Cutting planes from counting electrons and coupling spins: 6 electrons in 6 orbitals of the molecule C=C(C)BO

The molecule C₃H₇BO (SMILES C=C(C)BO, with its heavy atoms numbered from the left). Bond lengths in Å: C1–C2 1.33; C2–B 1.58. We keep 6 electrons in 6 delocalized RHF/6-31G orbitals, named by their main parts, and freeze the other 32. Filled in the mean field: 1 = σ(C2–B), 2 = p(O), 3 = π(C1–C2). Empty: 4 = p(B) − π*(C1–C2), 5 = p(B) + π*(C1–C2), 6 = σ*(C2–B).

H = Σ h_pq E_pq + ½ Σ (pq|rs)(E_pq E_rs − δ_qr E_ps), where E_pq = a_p†a_q + b_p†b_q, and a and b annihilate up and down electrons. Our bounds are for this finite model, defined by these rounded integrals, with h_pq = h_qp, (pq|rs) = (qp|rs) = (rs|pq) and all others zero. Repulsion integrals under 10 were replaced by their mean field. All energies are in millihartree.
h11 = −2616, h22 = −2133, h33 = −1906, h44 = −1712, h55 = −1667, h66 = −1672, h16 = −94, h23 = −7, h24 = −8, h25 = 44, h34 = −190, h35 = 213, h45 = −36
(11|11) = 666, (11|22) = 279, (11|33) = 375, (11|44) = 380, (11|55) = 427, (11|66) = 589, (22|22) = 662, (22|33) = 196, (22|44) = 305, (22|55) = 267, (22|66) = 304, (33|33) = 425, (33|44) = 325, (33|55) = 379, (33|66) = 353, (44|44) = 359, (44|55) = 354, (44|66) = 377, (55|55) = 404, (55|66) = 421, (66|66) = 569
(13|13) = 23, (14|14) = 32, (15|15) = 19, (16|16) = 132, (23|23) = 20, (24|24) = 49, (25|25) = 26, (34|34) = 70, (35|35) = 84, (36|36) = 10, (45|45) = 114, (46|46) = 20, (56|56) = 28
(11|16) = 53, (11|23) = 27, (11|24) = 47, (11|25) = 11, (11|34) = 73, (11|35) = −89, (22|16) = −44, (22|23) = −80, (22|24) = −99, (22|25) = −65, (22|34) = 62, (22|45) = 103, (33|16) = 70, (33|23) = 33, (33|24) = 13, (33|34) = −31, (33|35) = −32, (33|45) = −97, (44|16) = −17, (44|24) = 17, (44|25) = 12, (44|45) = 14, (55|16) = 44, (55|23) = 21, (55|24) = 24, (55|34) = 18, (55|35) = −53, (55|45) = −30, (66|16) = 33, (66|23) = 18, (66|24) = 40, (66|25) = 12, (66|34) = 68, (66|35) = −79, (66|45) = 22
(12|14) = 12, (13|14) = 23, (13|15) = −12, (13|36) = 10, (13|56) = −22, (14|46) = −14, (14|56) = −27, (15|36) = −13, (15|46) = −14, (16|23) = 14, (16|25) = −17, (16|35) = −52, (16|45) = −76, (23|24) = 25, (23|25) = 15, (23|45) = −24, (24|25) = 33, (24|35) = −13, (34|35) = −56, (34|45) = 50

How far can a lower bound on the energy E of the lowest singlet be raised by linear inequalities that can be derived by hand, with no new matrix conditions? The variational 2-RDM (two-electron reduced density matrix) lower bound, or bootstrap, is a semidefinite program. Its unknowns are the one- and two-body moments (expectation values), and it minimizes ⟨H⟩ under conditions that the true state meets. The moments that it finds, the minimizer, need not be those of any state. They can be taken real, and averaged over spin rotations and the changes of orbitals' signs that leave H unchanged. We start with the sum rules ⟨N⟩ = 6, ⟨E_pq N⟩ = 6⟨E_pq⟩ and ⟨S²⟩ = 0, and with ⟨O†O⟩ ≥ 0 for every O that removes two electrons (the P condition), adds two (Q) or moves one (G). At each step we try several further conditions, and keep the cheapest that gains at least three quarters as much as the best.

For orbital 1, say, n1 = E11, m1 = 2 − n1, S1 is its spin, and z1, s1 and d1 project on zero, single and double occupation. A configuration lists the number of electrons in each orbital. The upper bound comes from a trial state, here the lowest singlet eigenvector, at −8289.859. Its main configurations, with their weights rounded down, are 222000 94.9%, 220110 1.5%, 220200 1.3%, 220020 0.74%, 022002 0.45%, 121011 0.28%. Numbers are computed in floating point unless they are called proved. Proved bounds are rounded outwards. Unproved energies and gains can be off by 1 in their last digit, as we round them so that they add up. Working uses the printed numbers, an expectation value given without working uses the unrounded moments, and a 0 may be a small number rounded.

Step 1. P, Q and G give −8294.142, which leaves a gap of 4.283. We show a few of the moments, rounded, in units of 10⁻⁴. We mostly pick ones that differ a lot from the trial state's, or that a test below depends on.
moment | meaning | trial state | minimizer
z1 | σ(C2–B) empty | 54 | 69
m1m2 | holes in σ(C2–B) times holes in p(O) | 5 | 154
m1n4 | holes in σ(C2–B) times electrons in orbital 4 | 26 | 143
m1n5 | holes in σ(C2–B) times electrons in orbital 5 | 44 | 185
m1n6 | holes in σ(C2–B) times electrons in σ*(C2–B) | 227 | 294
S1·S5 | spin correlation of σ(C2–B) and orbital 5 | 7 | 26
E51E63 | electrons from σ(C2–B) to orbital 5 and from π(C1–C2) to σ*(C2–B) | −90 | 262
Against the trial state, the minimizer changes the terms of H that move no electrons by +4.84. Among the others, it saves most on moving two electrons from σ(C2–B) and π(C1–C2) to orbital 5 and σ*(C2–B) (−3.75).
With K = n4 + n5 + n6 electrons excited, ⟨K(K − 1)⟩/⟨K⟩ would be 1 for double excitations alone. It is 1.03 in the trial state and 1.69 in the minimizer, whose excitations come in larger bunches.

To find the numbered tests, we scan thousands of simple inequalities at the minimizer, and pick a few that it breaks, favouring short ones with a large estimated gain. For contrast, we sometimes add one that it meets.

(1) Let T = S3 + S4 + S5, the spin of orbitals 3, 4 and 5, and X = s5 − s3 − s4. If just 5 is singly occupied, X = 1 and a spin is left over, so T² ≥ ¾. Otherwise X ≤ 0. So T² ≥ ¾X.
⟨T² − ¾X⟩ = ⟨(3/2) s3 + (3/2) s4 + 2 S3·S4 + 2 S3·S5 + 2 S4·S5⟩ = (3/2)(29) + (3/2)(153) + 2(3) + 2(−24) + 2(−109) = 13, so it holds. The trial state gives 33.

(2) The spin of orbital 5 can couple to σ(C2–B) only while that holds one electron, and S1·S5 is −¾ in a singlet and ¼ in a triplet. So S1·S5 ≤ ¼ s1.
⟨¼ s1 − S1·S5⟩ = ¼(36) − 26 = −17, which is impossible. The trial state gives 1.5.

(3) An odd number of electrons in σ(C2–B), orbital 4 and σ*(C2–B) leaves a net spin. With Y = m1 − n4 − n6 + 1 and T = S1 − S4 + S6, Y + 2Tz is odd, so its square is at least 1, and averaging over rotations gives 3Y² + 4T² ≥ 3.
⟨Y²⟩ = ⟨1 + 3 m1 − n4 − n6 + 2 z1 + 2 d4 + 2 d6 − 2 m1n4 − 2 m1n6 + 2 n4n6⟩ = 10000 + 3(173) − 533 − 168 + 2(69) + 2(190) + 2(58) − 2(143) − 2(294) + 2(98) = 9774
⟨T²⟩ = ⟨¾ s1 + ¾ s4 + ¾ s6 − 2 S1·S4 + 2 S1·S6 − 2 S4·S6⟩ = ¾(36) + ¾(153) + ¾(52) − 2(−4) + 2(−30) − 2(9) ≈ 111
⟨3Y² + 4T² − 3⟩ = 3(9774) + 4(111) − 30000 = −234, which is impossible. The trial state gives 73. Mixing in 234/307 ≈ 76% of the trial state would repair it, so alone it can close at most that much of the gap.

(4) The spin of σ(C2–B) can't pair fully with π(C1–C2) and σ*(C2–B) at once. They have spin j ≤ 1, and its product with a spin ½ is at least −(j + 1)/2. So S1·(S3 + S6) ≥ −s1.
⟨s1 + S1·S3 + S1·S6⟩ = 36 + (−20) + (−30) = −14, which is impossible. The trial state gives 2.2.

A condition's cost is its number of Lagrange multipliers: one for an equation or inequality, and r(r + 1)/2 for each spin block with r rows, which makes 2034 for P, Q and G. Its gain is the rise in the bound when we add it and solve again.
condition | cost | gain
(2) alone | 1 | 0.120
(3) alone | 1 | 0.090
(4) alone | 1 | 0.158
(2) for every choice of orbitals | 30 | 0.199
(1) for every choice of orbitals | 60 | 0.000
(3) for every choice of orbitals | 60 | 0.105
(4) for every choice of orbitals | 60 | 0.232
We keep (2) for every choice of orbitals, and the gap falls to 4.084.

Step 2.
moment | meaning | trial state | minimizer
z1 | σ(C2–B) empty | 54 | 69
m1m2 | holes in σ(C2–B) times holes in p(O) | 5 | 150
m1n5 | holes in σ(C2–B) times electrons in orbital 5 | 44 | 187
m3n4 | holes in π(C1–C2) times electrons in orbital 4 | 877 | 994
E61E53 | electrons from σ(C2–B) to σ*(C2–B) and from π(C1–C2) to orbital 5 | 961 | 1202
⟨K(K − 1)⟩/⟨K⟩ is 1.63, against 1.03 in the trial state.

(5) W = 2 S1·S6 + S1·S3 vanishes unless σ(C2–B) has an unpaired electron. If only orbital 6 has one too, W ≥ −3/2, and if only 3 has, W ≥ −¾. If both have, W is ¾ in the quartet and −¾ ± ½√3 in the doublets. So, rounding down, W ≥ −(13/8) s1.
⟨(13/8) s1 + 2 S1·S6 + S1·S3⟩ = (13/8)(34) + 2(−30) + (−11) = −15.75, which is impossible. The trial state gives 3.5. So alone it can close at most 15.75/19.25 ≈ 82% of the gap.

(6) An odd number of electrons in p(O), π(C1–C2) and orbital 4 leaves a net spin. With Y = m2 + m3 − n4 − 1 and T = S2 − S3 + S4, Y + 2Tz is odd, so 3Y² + 4T² ≥ 3.
⟨Y²⟩ = ⟨1 − m2 − m3 + 3 n4 + 2 z2 + 2 z3 + 2 d4 + 2 m2m3 − 2 m2n4 − 2 m3n4⟩ = 10000 − 124 − 804 + 3(535) + 2(49) + 2(386) + 2(189) + 2(101) − 2(189) − 2(994) = 9761
⟨T²⟩ = ⟨¾ s2 + ¾ s3 + ¾ s4 − 2 S2·S3 + 2 S2·S4 − 2 S3·S4⟩ = ¾(27) + ¾(33) + ¾(158) − 2(0) + 2(−15) − 2(4) = 125.5
⟨3Y² + 4T² − 3⟩ = 3(9761) + 4(125.5) − 30000 = −215, which is impossible. The trial state gives 142. So alone it can close at most 215/357 ≈ 60% of the gap.

condition | cost | gain
(5) alone | 1 | 0.096
(6) alone | 1 | 0.058
(4) alone | 1 | 0.062
(6) for every choice of orbitals | 60 | 0.112
(4) for every choice of orbitals | 60 | 0.087
(5) for every choice of orbitals | 120 | 0.121
We keep (5) alone, and the gap falls to 3.988.

Step 3.
moment | meaning | trial state | minimizer
z3 | π(C1–C2) empty | 371 | 387
m1m2 | holes in σ(C2–B) times holes in p(O) | 5 | 154
m1m3 | holes in σ(C2–B) times holes in π(C1–C2) | 42 | 151
m1n5 | holes in σ(C2–B) times electrons in orbital 5 | 44 | 192
E51E63 | electrons from σ(C2–B) to orbital 5 and from π(C1–C2) to σ*(C2–B) | −90 | 200
⟨K(K − 1)⟩/⟨K⟩ is 1.64, against 1.03 in the trial state.

(7) An odd number of electrons in σ(C2–B), π(C1–C2) and σ*(C2–B) leaves a net spin. With Y = m1 − m3 − n6 + 1 and T = S1 + S3 + S6, Y + 2Tz is odd, so 3Y² + 4T² ≥ 3.
⟨Y²⟩ = ⟨1 + 3 m1 − m3 − n6 + 2 z1 + 2 z3 + 2 d6 − 2 m1m3 − 2 m1n6 + 2 m3n6⟩ = 10000 + 3(175) − 800 − 164 + 2(67) + 2(387) + 2(58) − 2(151) − 2(291) + 2(91) = 9883
⟨T²⟩ = ⟨¾ s1 + ¾ s3 + ¾ s6 + 2 S1·S3 + 2 S1·S6 + 2 S3·S6⟩ = ¾(42) + ¾(27) + ¾(48) + 2(−13) + 2(−28) + 2(7) = 19.75
⟨3Y² + 4T² − 3⟩ = 3(9883) + 4(19.75) − 30000 = −272, which is impossible. The trial state gives 138. So alone it can close at most 272/410 ≈ 66% of the gap.

(8) The spin of π(C1–C2) can't pair fully with σ(C2–B) and orbital 5 at once. They have spin j ≤ 1. So S3·(S1 + S5) ≥ −s3.
⟨s3 + S1·S3 + S3·S5⟩ = 27 + (−13) + (−23) = −9, which is impossible. The trial state gives 5. So alone it can close at most 9/14 ≈ 64% of the gap.

condition | cost | gain
(7) alone | 1 | 0.065
(8) alone | 1 | 0.030
(7) for every choice of orbitals | 60 | 0.079
(8) for every choice of orbitals | 60 | 0.035
(6) for every choice of orbitals | 60 | 0.145
(4) for every choice of orbitals | 60 | 0.035
We keep (6) for every choice of orbitals, and the gap falls to 3.843.

In one more step we solve with 7 conditions, but the one that we would keep narrows the gap by under 1%. We stop without it.

Erdahl's T1 condition is ⟨O†O + OO†⟩ ≥ 0 for any sum O of products of three annihilators. The three-body terms cancel. T2 is like T1, but for products of a creator followed by two annihilators. T2′ extends T2 by letting each of its two squares add its own single annihilators, on any of the same orbitals, to O.
These three additions cost 91, and close 10% of the gap. Leaving out each addition in turn would lose 0.141, 0.129 and 0.145. For comparison, P, Q and G would leave 0.734 with all of T1 at a cost of 2695, or 0.067 with all of T2′ at a cost of 30201. On top of all of T2′, our inequalities would add next to nothing.

For the conditions that we kept, the Lagrange multipliers write H as a constant plus terms with nonnegative expectation values (a sum-of-squares certificate, too long to print). Rounding them and the trial state, checking in exact arithmetic and rounding the result outwards proves −8293.702 ≤ E ≤ −8289.858.
Evaluating the certificate in the trial state shows where the remaining gap is, rounded so as to add up: 0.575 in P, 0.698 in Q, 2.388 in G, 0.048 in (2) for every choice of orbitals, 0.032 in (5) and 0.102 in (6) for every choice of orbitals.